A lower bound worked in full for HNSiNH, (4e, 4o)

The model geometry is C2, with these bond lengths in Å: each Si–N 1.57; N1–H1, N2–H2 1.01. Angles: N2–Si–N1 162°, H1–N1–Si 133°. Dihedral: N2–Si–N1–H1 138°. H is the Coulomb Hamiltonian of 4 electrons in the 4 natural orbitals of a ¹A CASSCF/cc-pVDZ solution, with 13 inner orbitals (7 a, 6 b) kept full.

Orbitals (C2 labels; main atomic weights):
1 (a): nonbonding; N 2p 90%
2 (b): σ(Si–N); N 2p 88%, Si 3p 9%
3 (a): mixed; N 2p 43%, Si 3p 29%
4 (b): π*(Si–N); Si 3p 61%, N 2p 33%

With E_pq = Σ_σ a†_pσ a_qσ, and leaving out the constant energy of the nuclei and inner orbitals, H = Σ h_pq E_pq + ½ Σ (pq|rs)(E_pq E_rs − δ_qr E_ps). The integrals below, rounded to whole millihartrees (mEh), define this finite model, whose lower bounds say nothing about the continuum. Those not related to them by permutation symmetry are zero.
h₁₁ = −1510, h₂₂ = −1539, h₃₃ = −1129, h₄₄ = −1020, h₁₃ = −10, h₂₄ = 4
(11|11) = 399, (22|22) = 403, (33|33) = 407, (44|44) = 364, (11|22) = 366, (11|33) = 348, (11|44) = 361, (22|33) = 381, (22|44) = 343, (33|44) = 348
(12|12) = 18, (13|13) = 12, (14|14) = 100, (23|23) = 109, (24|24) = 8, (34|34) = 24
(11|13) = 3, (11|24) = −3, (12|14) = −4, (12|23) = −4, (12|34) = 14, (13|22) = 2, (13|24) = 8, (13|33) = 6, (13|44) = 4, (14|23) = 86, (14|34) = 3, (22|24) = −1, (24|33) = −1, (24|44) = −3

Enclose its lowest singlet energy E by a trial state and a certificate short enough to check.

Energy bounds are rounded outwards (lower ones down, upper ones up), and floors on eigenvalues and the certificate's constant are rounded down. Gaps come from the printed energies.

The determinant Φ with occupations |2200⟩ has E₀ = 2h₁₁ + 2h₂₂ + (11|11) + (22|22) + 4(11|22) − 2(12|12) = −3868. These orthogonal functions have its spin:
E₃₂E₄₁Φ, with squared norm 4 and coupling to Φ −2(13|24) + 4(14|23) = 328
E₃₂²Φ/2, with coupling to Φ (23|23) = 109, lies −2h₂₂ + 2h₃₃ − (22|22) + (33|33) − 4(11|22) + 4(11|33) + 2(12|12) − 2(13|13) = 764 above it
E₄₁²Φ/2, with coupling to Φ (14|14) = 100
E₃₁²E₄₂²Φ/4, with coupling to Φ 0
On Φ and these, H − E₀ has the lower triangle [0; 328, 3980; 109, 316, 764; 100, 316, 0, 873; 0, 328, 100, 109, 1685]. The coefficients 1, −0.07, −0.11, −0.09, 0.02 give E ≤ −3868 − 44.3111/1.0402 ≤ −3910.59. Full CI, which is numerically exact, gives E ≤ −3911.346, so the correlation energy E₀ − E is 43.346 mEh.

On 4 electrons, H is a sum over pairs of K = (h + h′)/3 + v, where h and h′ act on the pair's two electrons and v is their repulsion. A singlet has on average 3 singlet and 3 triplet pairs. Each costs at least K's lowest eigenvalue for its spin (the D condition). The normalized pair 11 has 2×(−1510)/3 + 399 = −607.7, and 12 has (−1510 − 1539)/3 + 366 ± 18. Here are K's blocks, as rounded lower triangles, each with a floor on its eigenvalues that was proved by exact elimination.
Singlet 11, 13, 22, 24, 33, 44: [−607.7; −0.5, −519.7; 18.0, −5.7, −623.0; −5.7, 100.0, 0.5, −502.0; 12.0, 3.8, 109.0, 0, −345.7; 100.0, 4.2, 8.0, −2.4, 24.0, −316.0] ≥ −667.1
Singlet 12, 14, 23, 34: [−632.3; −5.7, −382.3; −5.3, 22.0, −399.3; 94.0, 3.7, 0.3, −344.3] ≥ −660.6
Triplet 12, 14, 23, 34: [−668.3; 2.3, −582.3; −2.7, 6.0, −617.3; −78.0, −2.3, −0.3, −392.3] ≥ −689.0
Triplet 13, 24: [−543.7; −72.0, −518.0] ≥ −604.0
So E ≥ −3×667.1 − 3×689.0 = −4068.3, a gap of 362% of the correlation energy.

Holes give the Q condition. The full shell has the Fock elements F₁₁ = −1510 + 399 + 2×366 − 18 + 2×348 − 12 + 2×361 − 100 = 909, F₂₂ = −1539 + 403 + 2×366 − 18 + 2×381 − 109 + 2×343 − 8 = 909, F₃₃ = −1129 + 407 + 2×348 − 12 + 2×381 − 109 + 2×348 − 24 = 1287, F₄₄ = −1020 + 364 + 2×361 − 100 + 2×343 − 8 + 2×348 − 24 = 1316, F₁₃ = 12 and F₂₄ = −4, and the energy tr(h + F) = −777. Its 4 holes have −F for h and the same repulsion, and form 3 singlet and 3 triplet pairs.
Singlet 11, 13, 22, 24, 33, 44: [−207.0; −1.4, −372.0; 18.0, −5.7, −203.0; −5.7, 100.0, 0.5, −390.7; 12.0, 2.8, 109.0, 0, −451.0; 100.0, 4.2, 8.0, −2.4, 24.0, −513.3] ≥ −548.9
Singlet 12, 14, 23, 34: [−222.0; −5.7, −280.7; −6.0, 22.0, −242.0; 94.0, 3.0, 0.3, −495.7] ≥ −525.0
Triplet 12, 14, 23, 34: [−258.0; 2.3, −480.7; −2.0, 6.0, −460.0; −78.0, −3.0, −0.3, −543.7] ≥ −563.7
Triplet 13, 24: [−396.0; −72.0, −406.7] ≥ −473.6
So E ≥ −777 − 3×548.9 − 3×563.7 = −4114.8, a gap of 469%.

Subtracting squares first does better. Let γ_pq = ⟨E_pq⟩ and Γ_pq,rs = Σ_στ ⟨a†_pσ a†_qτ a_sτ a_rσ⟩ = Γ_qp,sr = Γ_rs,pq in a real state, so that ⟨H⟩ = Σ h_pq γ_pq + ½ Σ (pr|qs) Γ_pq,rs. ‖B‖² is ⟨B†B⟩ summed over any spin components, P†_pq = a†_p↑a†_q↓ + a†_q↑a†_p↓ (one term if p = q), T†_pq creates a normalized triplet pair, and σ_pq = a†_p σ a_q with Pauli's matrices.
s₁ = ‖E₂₃ + 0.43E₁₄ + 0.17E₃₂ + 0.17E₄₁‖² = 0.0289γ₁₁ + 0.0289γ₂₂ + γ₃₃ + 0.1849γ₄₄ + 0.2138Γ₁₄,₄₁ + 1.0289Γ₂₃,₃₂ + 0.1462Γ₁₁,₄₄ + 0.4862Γ₁₂,₄₃ + 0.9178Γ₁₃,₄₂ + 0.34Γ₂₂,₃₃
s₂ = ‖E₁₄ + 0.14E₃₂ + 0.09E₄₁ − 0.02E₁₂‖² = 0.0081γ₁₁ + 0.02γ₂₂ + γ₄₄ − 0.04γ₂₄ + 0.0004Γ₁₂,₂₁ + 1.0081Γ₁₄,₄₁ + 0.0196Γ₂₃,₃₂ − 0.0036Γ₁₁,₂₄ + 0.18Γ₁₁,₄₄ − 0.0056Γ₁₂,₂₃ − 0.04Γ₁₂,₄₁ + 0.28Γ₁₂,₄₃ + 0.0252Γ₁₃,₄₂
s₃ = ‖T†₂₃ − 0.1T†₁₂‖² = 3.03 − 0.015γ₁₁ − 1.515γ₂₂ − 1.5γ₃₃ − 0.3γ₁₃ + 0.005Γ₁₂,₁₂ − 0.005Γ₁₂,₂₁ + 0.5Γ₂₃,₂₃ − 0.5Γ₂₃,₃₂ − 0.1Γ₁₂,₂₃ + 0.1Γ₁₂,₃₂
s₄ = ‖P†₂₂ + 0.23P†₁₁ + 0.13P†₃₃ + 0.03P†₄₄‖² = 1.0707 − 0.0529γ₁₁ − γ₂₂ − 0.0169γ₃₃ − 0.0009γ₄₄ + 0.02645Γ₁₁,₁₁ + 0.5Γ₂₂,₂₂ + 0.00845Γ₃₃,₃₃ + 0.00045Γ₄₄,₄₄ + 0.23Γ₁₁,₂₂ + 0.0299Γ₁₁,₃₃ + 0.0069Γ₁₁,₄₄ + 0.13Γ₂₂,₃₃ + 0.03Γ₂₂,₄₄ + 0.0039Γ₃₃,₄₄
s₅ = ‖E₁₂ + 0.92E₄₃ − 0.24E₃₄‖² = γ₂₂ + 0.8464γ₃₃ + 0.0576γ₄₄ + Γ₁₂,₂₁ + 0.904Γ₃₄,₄₃ + 1.84Γ₁₃,₂₄ − 0.48Γ₁₄,₂₃ − 0.4416Γ₃₃,₄₄
s₆ = ‖σ₁₄ + 0.27σ₂₃ − 0.1σ₄₁ − 0.05σ₃₂‖² = 0.03γ₁₁ + 0.0075γ₂₂ + 0.2187γ₃₃ + 3γ₄₄ − 2.02Γ₁₄,₁₄ − 1.01Γ₁₄,₄₁ − 0.1508Γ₂₃,₂₃ − 0.0754Γ₂₃,₃₂ + 0.6Γ₁₁,₄₄ + 0.308Γ₁₂,₃₄ + 0.154Γ₁₂,₄₃ − 1.1Γ₁₃,₂₄ − 0.55Γ₁₃,₄₂ + 0.081Γ₂₂,₃₃
s₇ = ‖P†₂₂ − 0.26P†₁₃ + 0.13P†₂₄ + 0.12P†₃₃‖² = 1.1834 − 0.0676γ₁₁ − 1.0169γ₂₂ − 0.082γ₃₃ − 0.0169γ₄₄ + 0.0624γ₁₃ − 0.26γ₂₄ + 0.0676Γ₁₃,₁₃ + 0.0676Γ₁₃,₃₁ + 0.5Γ₂₂,₂₂ + 0.0169Γ₂₄,₂₄ + 0.0169Γ₂₄,₄₂ + 0.0072Γ₃₃,₃₃ − 0.52Γ₁₃,₂₂ − 0.0676Γ₁₃,₂₄ − 0.0624Γ₁₃,₃₃ − 0.0676Γ₁₃,₄₂ + 0.26Γ₂₂,₂₄ + 0.12Γ₂₂,₃₃ + 0.0312Γ₂₄,₃₃
s₈ = ‖P†₁₁ + 0.89P†₁₃ − 0.8P†₂₄ + 0.1P†₄₄‖² = 3.8742 − 1.7921γ₁₁ − 0.64γ₂₂ − 0.7921γ₃₃ − 0.65γ₄₄ − 1.78γ₁₃ + 0.16γ₂₄ + 0.5Γ₁₁,₁₁ + 0.7921Γ₁₃,₁₃ + 0.7921Γ₁₃,₃₁ + 0.64Γ₂₄,₂₄ + 0.64Γ₂₄,₄₂ + 0.005Γ₄₄,₄₄ + 1.78Γ₁₁,₁₃ − 1.6Γ₁₁,₂₄ + 0.1Γ₁₁,₄₄ − 1.424Γ₁₃,₂₄ − 1.424Γ₁₃,₄₂ + 0.178Γ₁₃,₄₄ − 0.16Γ₂₄,₄₄
s₉ = ‖E₁₃ + 0.97E₂₄‖² = γ₃₃ + 0.9409γ₄₄ + Γ₁₃,₃₁ + 0.9409Γ₂₄,₄₂ + 1.94Γ₁₄,₃₂
s₁₀ = ‖P†₁₁ − 0.24P†₂₂ + 0.09P†₄₄ + 0.01P†₃₃‖² = 1.0658 − γ₁₁ − 0.0576γ₂₂ − 0.0001γ₃₃ − 0.0081γ₄₄ + 0.5Γ₁₁,₁₁ + 0.0288Γ₂₂,₂₂ + 0.00005Γ₃₃,₃₃ + 0.00405Γ₄₄,₄₄ − 0.24Γ₁₁,₂₂ + 0.01Γ₁₁,₃₃ + 0.09Γ₁₁,₄₄ − 0.0024Γ₂₂,₃₃ − 0.0216Γ₂₂,₄₄ + 0.0009Γ₃₃,₄₄

In ⟨H⟩ − 213.4s₁ − 188s₂ − 75.6s₃ − 82s₄ − 44s₅ − 44s₆ − 19s₇ − 5s₈ − 30.2s₉ − 9s₁₀, these coefficients change:
constant: −3.03×75.6 − 1.0707×82 − 1.1834×19 − 3.8742×5 − 1.0658×9 ≥ −368.32
γ₁₁: −1510 − 0.0289×213.4 − 0.0081×188 + 0.015×75.6 + 0.0529×82 − 0.03×44 + 0.0676×19 + 1.7921×5 + 9 ≈ −1494.29
γ₂₂: −1539 − 0.0289×213.4 − 0.02×188 + 1.515×75.6 + 82 − 44 − 0.0075×44 + 1.0169×19 + 0.64×5 + 0.0576×9 ≈ −1373.68
γ₃₃: −1129 − 213.4 + 1.5×75.6 + 0.0169×82 − 0.8464×44 − 0.2187×44 + 0.082×19 + 0.7921×5 − 30.2 + 0.0001×9 ≈ −1299.16
γ₄₄: −1020 − 0.1849×213.4 − 188 + 0.0009×82 − 0.0576×44 − 3×44 + 0.0169×19 + 0.65×5 − 0.9409×30.2 + 0.0081×9 ≈ −1406.69
γ₁₃: −20 + 0.3×75.6 − 0.0624×19 + 1.78×5 ≈ 10.39
γ₂₄: 8 + 0.04×188 + 0.26×19 − 0.16×5 = 19.66
Γ₁₁,₁₁: 199.5 − 0.02645×82 − 0.5×5 − 0.5×9 ≈ 190.33
Γ₁₂,₁₂: 366 − 0.005×75.6 ≈ 365.62
Γ₁₂,₂₁: 18 − 0.0004×188 + 0.005×75.6 − 44 ≈ −25.7
Γ₁₃,₁₃: 348 − 0.0676×19 − 0.7921×5 ≈ 342.76
Γ₁₃,₃₁: 12 − 0.0676×19 − 0.7921×5 − 30.2 ≈ −23.44
Γ₁₄,₁₄: 361 + 2.02×44 = 449.88
Γ₁₄,₄₁: 100 − 0.2138×213.4 − 1.0081×188 + 1.01×44 ≈ −90.71
Γ₂₂,₂₂: 201.5 − 0.5×82 − 0.5×19 − 0.0288×9 ≈ 150.74
Γ₂₃,₂₃: 381 − 0.5×75.6 + 0.1508×44 ≈ 349.84
Γ₂₃,₃₂: 109 − 1.0289×213.4 − 0.0196×188 + 0.5×75.6 + 0.0754×44 ≈ −73.13
Γ₂₄,₂₄: 343 − 0.0169×19 − 0.64×5 ≈ 339.48
Γ₂₄,₄₂: 8 − 0.0169×19 − 0.64×5 − 0.9409×30.2 ≈ −23.94
Γ₃₃,₃₃: 203.5 − 0.00845×82 − 0.0072×19 − 0.00005×9 ≈ 202.67
Γ₃₄,₄₃: 24 − 0.904×44 ≈ −15.78
Γ₄₄,₄₄: 182 − 0.00045×82 − 0.005×5 − 0.00405×9 ≈ 181.9
Γ₁₁,₁₃: 6 − 1.78×5 = −2.9
Γ₁₁,₂₂: 18 − 0.23×82 + 0.24×9 = 1.3
Γ₁₁,₂₄: −8 + 0.0036×188 + 1.6×5 ≈ 0.68
Γ₁₁,₃₃: 12 − 0.0299×82 − 0.01×9 ≈ 9.46
Γ₁₁,₄₄: 100 − 0.1462×213.4 − 0.18×188 − 0.0069×82 − 0.6×44 − 0.1×5 − 0.09×9 ≈ 6.69
Γ₁₂,₂₃: −8 + 0.0056×188 + 0.1×75.6 ≈ 0.61
Γ₁₂,₃₂: 4 − 0.1×75.6 = −3.56
Γ₁₂,₃₄: 16 − 0.308×44 ≈ 2.45
Γ₁₂,₄₁: −8 + 0.04×188 = −0.48
Γ₁₂,₄₃: 172 − 0.4862×213.4 − 0.28×188 − 0.154×44 ≈ 8.83
Γ₁₃,₂₂: −8 + 0.52×19 = 1.88
Γ₁₃,₂₄: 28 − 1.84×44 + 1.1×44 + 0.0676×19 + 1.424×5 ≈ 3.84
Γ₁₃,₃₃: 12 + 0.0624×19 ≈ 13.19
Γ₁₃,₄₂: 172 − 0.9178×213.4 − 0.0252×188 + 0.55×44 + 0.0676×19 + 1.424×5 ≈ 4.01
Γ₁₃,₄₄: 6 − 0.178×5 = 5.11
Γ₁₄,₂₃: 28 + 0.48×44 = 49.12
Γ₁₄,₃₂: 16 − 1.94×30.2 ≈ −42.59
Γ₂₂,₂₄: −2 − 0.26×19 = −6.94
Γ₂₂,₃₃: 109 − 0.34×213.4 − 0.13×82 − 0.081×44 − 0.12×19 + 0.0024×9 ≈ 19.96
Γ₂₂,₄₄: 8 − 0.03×82 + 0.0216×9 ≈ 5.73
Γ₂₄,₃₃: −0.0312×19 ≈ −0.59
Γ₂₄,₄₄: −6 + 0.16×5 = −5.2
Γ₃₃,₄₄: 24 − 0.0039×82 + 0.4416×44 − 0.0009×9 ≈ 43.1
Sharing each, unrounded, among its equal moments gives new integrals, and a new K.
Singlet 11, 13, 22, 24, 33, 44: [−615.53; 0.40, −611.84; 1.30, 1.33, −614.31; 0.48, 3.93, −0.27, −611.25; 9.46, 11.77, 19.96, −0.42, −460.77; 6.69, 3.61, 5.73, 0.96, 43.10, −573.99] ≥ −616.97
Singlet 12, 14, 23, 34: [−616.07; 0.04, −607.82; 0.26, 3.27, −614.25; 5.64, 8.73, 2.28, −569.73] ≥ −616.97
Triplet 12, 14, 23, 34: [−564.67; 0.52, −426.41; 0.35, 45.85, −467.98; −3.19, 2.73, −2.28, −538.17] ≥ −565.06
Triplet 13, 24: [−564.95; −0.08, −563.38] ≥ −564.96
So E ≥ −368.32 − 3×616.97 − 3×565.06 = −3914.41, a gap of 7.1%, and with the short trial state −3914.41 ≤ E ≤ −3910.59.

What each square buys, with the weights optimized afresh each time:
square | E ≥ with those up to it | E ≥ with all but it
s₁ | −3982.7 | −4002.7
s₂ | −3975.2 | −3937.5
s₃ | −3967.4 | −3970.2
s₄ | −3952.0 | −3950.5
s₅ | −3929.4 | −3947.1
s₆ | −3920.4 | −3924.6
s₇ | −3918.6 | −3917.5
s₈ | −3917.3 | −3916.8
s₉ | −3915.2 | −3917.3
s₁₀ | −3913.7 | −3915.2

A semidefinite program over all squares of aa, a†a† and a†a (DQG) certifies −3912.304 (a gap of 2.2%, in 0.02 s). Adding T1 and T2′, the sums of two squares of cubic operators whose three-electron terms cancel, gives −3911.538 (a gap of 0.44%, in 0.07 s).